Two-electron density-matrix bounds for doublet CuSi, (11e, 8o)

The bond length is set to 2.19 Å. H is the Coulomb Hamiltonian of 11 electrons in the 8 natural orbitals of a ²B₁ CASSCF/def2-SVP solution, with 16 inner orbitals (9 a₁, 1 a₂, 3 b₁, 3 b₂) kept full. This finite model is defined by its integrals in double precision, and its lower bounds say nothing about the continuum.

Orbitals (C2v labels; main atomic weights; outer means beyond the valence shells):
1 (a₁): σ on Si; Si 3s 77%, Si 3p 20%
2 (b₁): Cu 3dπ
3 (a₁): σ; Si 3p 45%, Cu 4s 32%
4 (b₂): Cu 3dπ
5 (a₁): Cu 3dσ
6 (b₁): Si 3pπ
7 (a₁): partly outer σ
8 (b₂): partly outer Cu dπ

The determinant Φ with occupations |22222100⟩ and unpaired spins up lies at −1927.4376 hartree. E is H's lowest doublet eigenvalue, in millihartree (mEh) from there, and −E will be called the correlation energy. How closely does each positivity condition bound E, and what does it forbid?

Energy bounds are rounded outwards (lower ones down, upper ones up). The gaps and percentages that follow come from the printed numbers, and are rounded down where marked ≥.

⟨H⟩ is linear in the one- and two-electron density matrices (the moments), so its minimum under conditions that every state obeys is a lower bound, here certified in interval arithmetic. The minimizing moments are called the optimum. With annihilators a, occupations n = a†a and their total N, ⟨B†B⟩ ≥ 0 for any linear combination B of monomials aa (D), a†a† (Q) or a†a (G). For aaa (T1) or a†aa (T2), the three-electron terms cancel in ⟨B†B + BB†⟩ ≥ 0. With S_z = S = 1/2, the sum rules are ⟨X(N↑ − 6)⟩ = ⟨X(N↓ − 5)⟩ = ⟨XS₊⟩ = 0 for X = 1 or a†a. They fix 15 ↑↑, 30 ↑↓ and 10 ↓↓ electron pairs, and 1, 6 and 3 hole pairs. The 876 distinct moments fill blocks of these sizes.
operators | A₁ | A₂ | B₁ | B₂
D, Q, ΔS_z = 0 | 24 | 8 | 16 | 16
D, Q, ΔS_z = ±1 | 8 | 4 | 8 | 8
G, ΔS_z = 0 | 48 | 16 | 32 | 32
G, ΔS_z = ±1 | 24 | 8 | 16 | 16
T1, ΔS_z = ±1/2 | 64 | 48 | 56 | 56
T1, ΔS_z = ±3/2 | 12 | 16 | 14 | 14
T2, ΔS_z = ±1/2 | 224 | 144 | 184 | 184
T2, ΔS_z = ±3/2 | 64 | 48 | 56 | 56

H couples Φ by V = 244 mEh to a function with occupations |22211111⟩ that lies Δ = 1946 above it, so those two alone reach about Δ/2 − √(V² + Δ²/4) = −30. Full CI (252 ²B₁ functions) gives a state Ψ with the leading weights |22222100⟩ 0.968, |22211111⟩ 0.014, |22220120⟩ 0.0050, |22202102⟩ 0.0046, |22022120⟩ 0.0017, |21221210⟩ 0.0016 and occupations 2.000, 1.996, 1.994, 1.973, 1.972, 1.003, 0.032, 0.029. Ψ proves E ≤ −58.2285 and is numerically exact, so a lower bound's gap to that is its own slack. Among cheaper upper bounds, CISD (57 functions) gives −52.3, CISDT (152 functions) gives −58.064 and CISDTQ (234 functions) gives −58.2102, with excitations counted by orbital occupations.

In the ladder, Pauli caps each spin orbital at one electron. An eigenvalue is the least value of a condition's mean square over B with coefficients of norm 1, and the last column has those below −10⁻⁵ of the next two conditions, at each optimum.
conditions | E ≥ | gap | gap over −E | seconds | eigenvalues
D | −13589 | 13530.7715 | 23237% | 0.8 | Q −4.5, G −25
D+Pauli | −10797 | 10738.7715 | 18442% | 0.9 | Q −1.0, G −8.8
DQ | −245.5 | 187.2715 | 322% | 1 | G −0.59, T1 −0.16
DG | −70.56 | 12.3315 | 21% | 1.4 | Q −0.022, T1 −0.014
DQG | −60.56 | 2.3315 | 4.0% | 1.8 | T1 −0.0027, T2 −0.0048
DQG+T1 | −59.615 | 1.3865 | 2.4% | 3.3 | T2 −0.0015
DQG+T2 | −58.2836 | 0.0551 | 0.095% | 18 | –
DQG+T1+T2 | −58.2836 | 0.0551 | 0.095% | 20 | –

D alone lets orbital 1 [σ on Si] hold 5.24 electrons, and Pauli closes 21% of the D gap.

The D+Pauli optimum violates Q, for example on orbitals 2 [Cu 3dπ] and 6 [Si 3pπ]. For B = a†₂↑a†₆↑, B†B = (1−n₂↑)(1−n₆↑) = 1 − n₂↑ − n₆↑ + n₂↑n₆↑ has the rounded mean 0.000 in Ψ, but −1.000 in that optimum. In all, Q closes 98% of the D+Pauli gap. Imposing this inequality alone gains next to nothing. All of Q on these 2 orbitals gives E ≥ −10070, or 6.9% of the gain from Q.

The DQ optimum violates G, for example on orbitals 4 [Cu 3dπ], 5 [Cu 3dσ], 7 [partly outer σ] and 8 [partly outer Cu dπ]. Take B₁ = a†₈↓a₄↓, B₂ = a†₈↑a₄↑ and B₃ = a†₅↓a₇↓.
rounded mean of | Ψ | DQ
B₁†B₁ = n₄↓(1−n₈↓) = n₄↓ − n₄↓n₈↓ | 0.985 | 0.927
B₂†B₂ = n₄↑(1−n₈↑) = n₄↑ − n₄↑n₈↑ | 0.985 | 0.925
B₃†B₃ = (1−n₅↓)n₇↓ = n₇↓ − n₅↓n₇↓ | 0.014 | 0.063
B₁†B₂ = a†₄↓a₈↓a†₈↑a₄↑ = −a†₄↓a†₈↑a₈↓a₄↑ | 0.008 | 0.009
B₁†B₃ = a†₄↓a₈↓a†₅↓a₇↓ = −a†₄↓a†₅↓a₈↓a₇↓ | −0.055 | −0.237
B₂†B₃ = a†₄↑a₈↑a†₅↓a₇↓ = −a†₄↑a†₅↓a₈↑a₇↓ | −0.060 | −0.234
For B = B₁ + B₂ + 3B₃, the last column gives ⟨B†B⟩ = 0.927 + 0.925 + 9×0.063 + 2×0.009 − 6×0.237 − 6×0.234 = −0.389, against 1.422 in Ψ. In all, G closes 99% of the DQ gap. Imposing this 3×3 block alone gives E ≥ −238.4, or 3.8% of the gain from G. All of G on these 4 orbitals gives E ≥ −149.0, or 52% of that gain.

The DG optimum violates Q, for example on orbitals 5 [Cu 3dσ] and 7 [partly outer σ]. Take B₁ = a†₇↑a†₇↓ and B₂ = a†₅↑a†₅↓.
rounded mean of | Ψ | DG
B₁†B₁ = (1−n₇↑)(1−n₇↓) = 1 − n₇↑ − n₇↓ + n₇↑n₇↓ | 0.976 | 0.973
B₂†B₂ = (1−n₅↑)(1−n₅↓) = 1 − n₅↑ − n₅↓ + n₅↑n₅↓ | 0.006 | 0.000
B₁†B₂ = a₇↓a₇↑a†₅↑a†₅↓ = a†₅↑a†₅↓a₇↓a₇↑ | −0.070 | −0.079
In the last column B₂ has a mean square of about zero, which by Cauchy–Schwarz leaves no room for such a cross term. For B = B₁ + 8B₂, ⟨B†B⟩ = 0.973 + 64×0.000 − 16×0.079 = −0.291, against 0.240 in Ψ. In all, Q closes 81% of the DG gap. Imposing this 2×2 block alone gives E ≥ −70.06, or 5.0% of the gain from Q. All of Q on these 2 orbitals gives E ≥ −69.98, or 5.8% of that gain.

The DQG optimum violates T1, for example on orbitals 3 [σ], 5 [Cu 3dσ] and 7 [partly outer σ]. Take B₁ = a₅↓a₃↓a₃↑ and B₂ = a₇↓a₇↑a₅↓ (braces are anticommutators).
rounded mean of | Ψ | DQG
{B₁†, B₁} = n₃↑n₃↓n₅↓ + (1−n₃↑)(1−n₃↓)(1−n₅↓) = 1 − n₃↑ − n₃↓ − n₅↓ + n₃↑n₃↓ + n₃↑n₅↓ + n₃↓n₅↓ | 0.9830 | 0.9845
{B₂†, B₂} = n₅↓n₇↑n₇↓ + (1−n₅↓)(1−n₇↑)(1−n₇↓) | 0.0020 | 0.0013
{B₁†, B₂} = [n₅↓ + (1−n₅↓)]a†₃↑a†₃↓a₇↓a₇↑ = a†₃↑a†₃↓a₇↓a₇↑ | −0.0414 | −0.0533
In the last column the cross term's size exceeds the Cauchy–Schwarz limit √(0.9845×0.0013) = 0.0358. For B = B₁ + 13B₂, ⟨B†B + BB†⟩ = 0.9845 + 169×0.0013 − 26×0.0533 = −0.1816, against 0.2446 in Ψ. In all, T1 closes 41% of the DQG gap. Imposing this 2×2 block alone gives E ≥ −60.49, or 7.4% of the gain from T1. All of T1 on these 3 orbitals gives E ≥ −60.41, or 16% of that gain.

The DQG optimum violates T2, for example on orbitals 3 [σ], 5 [Cu 3dσ] and 7 [partly outer σ]. Take B₁ = a†₇↑a₅↓a₃↑ and B₂ = a†₃↓a₇↓a₅↓.
rounded mean of | Ψ | DQG
{B₁†, B₁} = n₃↑n₅↓(1−n₇↑) + (1−n₃↑)(1−n₅↓)n₇↑ = n₇↑ + n₃↑n₅↓ − n₃↑n₇↑ − n₅↓n₇↑ | 0.9746 | 0.9762
{B₂†, B₂} = (1−n₃↓)n₅↓n₇↓ + n₃↓(1−n₅↓)(1−n₇↓) | 0.0019 | 0.0009
{B₁†, B₂} = −[n₅↓ + (1−n₅↓)]a†₃↑a†₃↓a₇↓a₇↑ = −a†₃↑a†₃↓a₇↓a₇↑ | 0.0414 | 0.0533
In the last column the cross term's size exceeds the Cauchy–Schwarz limit √(0.9762×0.0009) = 0.0296. For B = B₁ − 13B₂, ⟨B†B + BB†⟩ = 0.9762 + 169×0.0009 − 26×0.0533 = −0.2575, against 0.2193 in Ψ. In all, T2 closes 98% of the DQG gap. Imposing this 2×2 block alone gives E ≥ −60.45, or 4.8% of the gain from T2. All of T2 on these 3 orbitals gives E ≥ −60.36, or 8.8% of that gain.

The DQG+T1 optimum violates T2, for example on orbitals 5 [Cu 3dσ] and 7 [partly outer σ]. For B = a†₇↑a₇↓a₅↓, {B†, B} = n₅↓(1−n₇↑)n₇↓ + (1−n₅↓)n₇↑(1−n₇↓) = n₇↑ − n₅↓n₇↑ + n₅↓n₇↓ − n₇↑n₇↓ has the mean 0.0002 in Ψ, but −0.0004 in that optimum. In all, T2 closes 96% of the DQG+T1 gap. Imposing this inequality alone gives E ≥ −59.600, or 1.1% of the gain from T2. All of T2 on these 2 orbitals gives E ≥ −59.597, or 1.4% of that gain.

The optima's moments, here and above, are uncertified. In this selection, n with no arrow counts both spins, and S is an orbital's spin.
rounded mean of | Ψ | DQG+T1+T2 | DQG+T1 | DQG | DQ
n₁ | 2.000 | 2.000 | 1.999 | 1.999 | 1.985
n₂ | 1.996 | 1.996 | 1.996 | 1.996 | 1.817
n₃ | 1.994 | 1.994 | 1.993 | 1.991 | 1.966
n₄ | 1.973 | 1.973 | 1.972 | 1.971 | 1.853
n₅ | 1.972 | 1.972 | 1.970 | 1.970 | 1.873
n₆ | 1.003 | 1.004 | 1.007 | 1.009 | 1.196
n₇ | 0.032 | 0.032 | 0.034 | 0.034 | 0.160
n₈ | 0.029 | 0.029 | 0.031 | 0.031 | 0.148
a†₇↑a†₇↓a₅↓a₅↑ | −0.070 | −0.070 | −0.072 | −0.074 | −0.226
a†₈↑a†₈↓a₄↓a₄↑ | −0.067 | −0.067 | −0.070 | −0.073 | −0.242
a†₇↑a†₇↓a₃↓a₃↑ | −0.041 | −0.042 | −0.046 | −0.053 | −0.091
S₅·S₇ | −0.012 | −0.012 | −0.012 | −0.011 | −0.003
S₄·S₈ | −0.012 | −0.012 | −0.012 | −0.011 | −0.014

So −58.2836 ≤ E ≤ −58.2285. CISD provably holds at least 52.3/60.56 ≥ 86.3% of the correlation energy by DQG, and 52.3/58.2836 ≥ 89.7% by DQG+T1+T2.